Proving Temple's hypothesis for ¹A₁, ³E₁ and ¹E₁ in H₆⁴⁺ (pentagonal pyramid, R = 3 bohr)

Two electrons move in the continuum around fixed nuclei: H(1) is the apex of a pentagonal pyramid with every edge R, and H(2), H(3), H(4), H(5) and H(6) go round its base, where R = 3. In atomic units Ĥ = h₁ + h₂ + 1/r₁₂, with h = −∇²/2 − 1/r_H(1) − 1/r_H(2) − 1/r_H(3) − 1/r_H(4) − 1/r_H(5) − 1/r_H(6). Energies omit the nuclear repulsion, 10·1/3 + 5·1/4.854 ≈ 4.363. The point group is C5v, with H(1) at (0, 0, 1.31) and H(2) at (2.55, 0, −0.26) and the others placed by symmetry. In each of the sectors ¹A₁ (totally symmetric), ³E₁ (transforming like x) and ¹E₁, the levels are E₀ ≤ E₁ ≤ …, with each multiplet counted once. How much repulsion must a bound on E₁ keep for Temple's inequality to bound E₀?

Bounds are rounded outwards (lower ones and ρ down, upper ones up). Gaps and widths come from the printed numbers, and the gaps are rounded up.

For a normalized ψ of K symmetrized correlated Gaussians, λ = ⟨Ĥ⟩ is an upper bound and r = (Ĥ − λ)ψ is the residual. If λ < ρ ≤ E₁, then (Ĥ − E₀)(Ĥ − ρ) ≥ 0, which gives Temple's E₀ ≥ λ − ‖r‖²/(ρ − λ). Even with half its kinetic energy, h is certified to stay above −3.1. So with T the electrons' kinetic energy and any s > 0, Ĥ + c ≥ (T + s)/2 for c = 6.2 + s/2. Dividing the product by Ĥ + c discounts the residual's short wavelengths, and gives the weighted bound E₀ ≥ λ − μ(ρ + c)/(ρ − λ) for a certified μ ≥ 2⟨r|(T + s)⁻¹|r⟩. Both norms are rounded up far enough to cover the rounding of λ.

The states of h below −0.77 are counted by the eigenvalues above 1 of its Birman–Schwinger kernel. Expanding that in 1224 Sturmians, with a bound on the rest, shows that eigenvalue number 29 is at most 0.979, so there are only 28: 8×a₁ + 6×e₁ + 4×e₂. Gaussian orbitals |i⟩ approximate those, and e₂ + 2×e₁ + 2×a₁ more allow for correlation. Bounds on their residuals prove h ≥ Σ eᵢ|i⟩⟨i| − 0.77(1 − P), where P projects on all 36. These are the main ones used below, with their radius about the centre of charge, their mean inverse distance from each kind of centre (which shows where they sit) and their e:

orbital | √⟨r²⟩ | ⟨1/r_H(1)⟩ | ⟨1/r_H(2)⟩ | e
1a₁ | 1.95 | 0.76 | 0.39 | −2.2978
1e₁ | 2.59 | 0.38 | 0.44 | −1.9704
2a₁ | 2.42 | 0.81 | 0.38 | −1.8501
1e₂ | 2.88 | 0.33 | 0.47 | −1.6919
3a₁ | 2.8 | 0.39 | 0.35 | −1.4839
2e₁ | 3.1 | 0.42 | 0.32 | −1.3016
3e₁ | 3.9 | 0.32 | 0.30 | −1.1242
5a₁ | 3.9 | 0.46 | 0.27 | −1.0862

Without repulsion a configuration has its bare energy, the sum of its e. A state with an electron outside P is only known to lie above −2.2978 − 0.77 = −3.0678, a ceiling on every bound from these orbitals. Bazley's projection restores part of the repulsion: by Cauchy–Schwarz, 1/r₁₂ is at least the operator that is (Q r₁₂ Q)⁻¹ on a set Q of configurations and 0 elsewhere, so that replacement lowers every level. A bound is set either by an eigenvalue of the matrix inside Q or by something left outside. Q starts from the lowest two configurations. Each later step adds the lowest one outside if that holds the bound down, and otherwise the one that gains most at that step. The first few give a certificate: with their bare energies D on a diagonal and a rounded matrix M ≥ Q r₁₂ Q, completing squares in D + M⁻¹ − x leaves as many negative ones as there are eigenvalues below x. That is done with the exact M⁻¹ and shown rounded, without terms under 0.0005, and rounding M and x can leave it a little below the table's row for the same configurations. The conclusions use each table's last row, and not these short certificates. Each table also shows how far below λ the two bounds on E₀ fall with that ρ, rounded up.

¹A₁ has 10·11/2 (a₁⊗a₁) + 8·9/2 (e₁⊗e₁) + 5·6/2 (e₂⊗e₂) = 106 configurations. With K = 128 (100 s), λ = −4.1504008, ‖r‖² = 0.0155, s = 1, c = 6.7 and μ = 7.54×10⁻⁶.

added to Q | its bare energy | ρ set by | ρ | ρ − λ | Temple gap | weighted gap
nothing |  | 1a₁ 2a₁ | −4.148 | 0.0024008 | 6.46 | 0.0080149
(1a₁)² | −2.2978 − 2.2978 = −4.5956 | 1a₁ 2a₁ | −4.148 | 0.0024008 | 6.46 | 0.0080149
1a₁ 2a₁ | −2.2978 − 1.8501 = −4.1479 | (1e₁)² | −3.941 | 0.2094008 | 0.0741 | 0.0000994
(1e₁)² | −1.9704 − 1.9704 = −3.9408 | 1a₁ 3a₁ | −3.782 | 0.3684008 | 0.0421 | 0.0000598
1a₁ 3a₁ | −2.2978 − 1.4839 = −3.7817 | Q's matrix | −3.731 | 0.4194008 | 0.0370 | 0.0000534
1a₁ 5a₁ | −2.2978 − 1.0862 = −3.3840 | Q's matrix | −3.725 | 0.4254008 | 0.0365 | 0.0000528
1e₁ 2e₁ | −1.9704 − 1.3016 = −3.2720 | Q's matrix | −3.721 | 0.4294008 | 0.0361 | 0.0000524
all 106 |  | Q's matrix | −3.702 | 0.4484008 | 0.0346 | 0.0000505

Dropping the repulsion already gives ρ > λ. For the first three, with x = −3.733:

rows of M | rows of M⁻¹, to four decimals | diagonal of D + M⁻¹ − x
2.48  −0.53  0.61 | 0.4352  0.0738  −0.0658 | −0.4274
−0.53  2.51  −0.69 | 0.0738  0.4355  0.0784 | 0.0206
0.61  −0.69  3.26 | −0.0658  0.0784  0.3357 | 0.1279

The quadratic form is about −0.427(v₁ − 0.173v₂ + 0.154v₃)² + 0.138(v₃ + 0.486v₂)² + 0.0008v₂². Outside Q nothing is below 1a₁ 3a₁ at −3.7817, so E₁ ≥ −3.7817.

³E₁ has 10·8 (a₁⊗e₁) + 8·5 (e₁⊗e₂) + 5·4/2 (e₂⊗e₂) = 130 configurations. With K = 128 (92 s), λ = −3.957708, ‖r‖² = 0.0175, s = 1, c = 6.7 and μ = 1.72×10⁻⁵.

added to Q | its bare energy | ρ set by | ρ | ρ − λ | Temple gap | weighted gap
nothing |  | 1e₁ 2a₁ | −3.821 | 0.136708 | 0.129 | 0.000363
1a₁ 1e₁ | −2.2978 − 1.9704 = −4.2682 | 1e₁ 2a₁ | −3.821 | 0.136708 | 0.129 | 0.000363
1e₁ 2a₁ | −1.9704 − 1.8501 = −3.8205 | 1e₁ 1e₂ | −3.663 | 0.294708 | 0.0594 | 0.000178
1e₁ 1e₂ | −1.9704 − 1.6919 = −3.6623 | 1a₁ 2e₁ | −3.600 | 0.357708 | 0.0490 | 0.000150
1a₁ 2e₁ | −2.2978 − 1.3016 = −3.5994 | Q's matrix | −3.538 | 0.419708 | 0.0417 | 0.000130
2a₁ 3e₁ | −1.8501 − 1.1242 = −2.9743 | Q's matrix | −3.533 | 0.424708 | 0.0413 | 0.000129
2a₁ 2e₁ | −1.8501 − 1.3016 = −3.1517 | Q's matrix | −3.530 | 0.427708 | 0.0410 | 0.000128
all 130 |  | Q's matrix | −3.520 | 0.437708 | 0.0400 | 0.000125

Dropping the repulsion already gives ρ > λ. For the first three, with x = −3.539:

rows of M | rows of M⁻¹, to four decimals | diagonal of D + M⁻¹ − x
3.48  −0.48  −0.51 | 0.2978  0.0352  0.0379 | −0.4314
−0.48  3.63  0.40 | 0.0352  0.2830  −0.0262 | 0.0015
−0.51  0.40  3.64 | 0.0379  −0.0262  0.2829 | 0.1596

The quadratic form is about −0.431(v₁ − 0.082v₂ − 0.088v₃)² + 0.163(v₃ − 0.142v₂)² + 0.0011v₂². Outside Q nothing is below 1a₁ 2e₁ at −3.5994, so E₁ ≥ −3.5994.

¹E₁ has 10·8 (a₁⊗e₁) + 8·5 (e₁⊗e₂) + 5·6/2 (e₂⊗e₂) = 135 configurations. With K = 128 (86 s), λ = −3.844058, ‖r‖² = 0.0243, s = 1, c = 6.7 and μ = 3.05×10⁻⁵.

added to Q | its bare energy | ρ set by | ρ | ρ − λ | Temple gap | weighted gap
nothing |  | 1e₁ 2a₁ | −3.821 | 0.023058 | 1.06 | 0.003809
1a₁ 1e₁ | −2.2978 − 1.9704 = −4.2682 | 1e₁ 2a₁ | −3.821 | 0.023058 | 1.06 | 0.003809
1e₁ 2a₁ | −1.9704 − 1.8501 = −3.8205 | 1e₁ 1e₂ | −3.663 | 0.181058 | 0.135 | 0.000512
1e₁ 1e₂ | −1.9704 − 1.6919 = −3.6623 | 1a₁ 2e₁ | −3.600 | 0.244058 | 0.0996 | 0.000388
1a₁ 2e₁ | −2.2978 − 1.3016 = −3.5994 | Q's matrix | −3.504 | 0.340058 | 0.0715 | 0.000287
2a₁ 3e₁ | −1.8501 − 1.1242 = −2.9743 | Q's matrix | −3.502 | 0.342058 | 0.0711 | 0.000286
1e₂ 2e₁ | −1.6919 − 1.3016 = −2.9935 | Q's matrix | −3.500 | 0.344058 | 0.0707 | 0.000284
all 135 |  | Q's matrix | −3.492 | 0.352058 | 0.0691 | 0.000278

Dropping the repulsion already gives ρ > λ. For the first three, with x = −3.503:

rows of M | rows of M⁻¹, to four decimals | diagonal of D + M⁻¹ − x
2.61  −0.21  −0.66 | 0.4079  0.0438  0.0839 | −0.3573
−0.21  3.03  −0.56 | 0.0438  0.3448  0.0634 | 0.0273
−0.66  −0.56  3.50 | 0.0839  0.0634  0.3117 | 0.1524

The quadratic form is about −0.357(v₁ − 0.123v₂ − 0.235v₃)² + 0.172(v₃ + 0.428v₂)² + 0.0011v₂². Outside Q nothing is below 1a₁ 2e₁ at −3.5994, so E₁ ≥ −3.5994.

Below, E₀ is enclosed by λ and the smallest gap. Separate Ritz calculations bound E₁ from above. The width of E₀'s enclosure is given relative to the ionization energy (the ion's ground energy, from a separate trial function, less this level's upper bound: −2.297 + 4.150 = 1.853 for ¹A₁, −2.297 + 3.957 = 1.660 for ³E₁, −2.297 + 3.844 = 1.547 for ¹E₁).

sector | leading configurations of E₀ → E₁ (uncertified) | E₀ | width | E₁ | E₁ − E₀
¹A₁ | (1a₁)² (89%) → 1a₁ 2a₁ (60%) | [−4.1504513, −4.1504008] | 0.0027% | [−3.702, −3.680] | [0.448, 0.471]
³E₁ | 1a₁ 1e₁ (97%) → 1e₁ 2a₁ (95%) | [−3.957833, −3.957708] | 0.0075% | [−3.52, −3.512] | [0.437, 0.446]
¹E₁ | 1a₁ 1e₁ (92%) → 1e₁ 2a₁ (76%) | [−3.844336, −3.844058] | 0.018% | [−3.492, −3.483] | [0.352, 0.362]

The second Ritz value of ψ's Gaussians, −3.505 in ³E₁ and −3.461 in ¹E₁, is above E₁ and would be a false ρ. The lowest triplet is ³E₁, as the same methods give ³A₁ ≥ −3.8081, ³E₂ ≥ −3.6767 and ³A₂ ≥ −3.6374.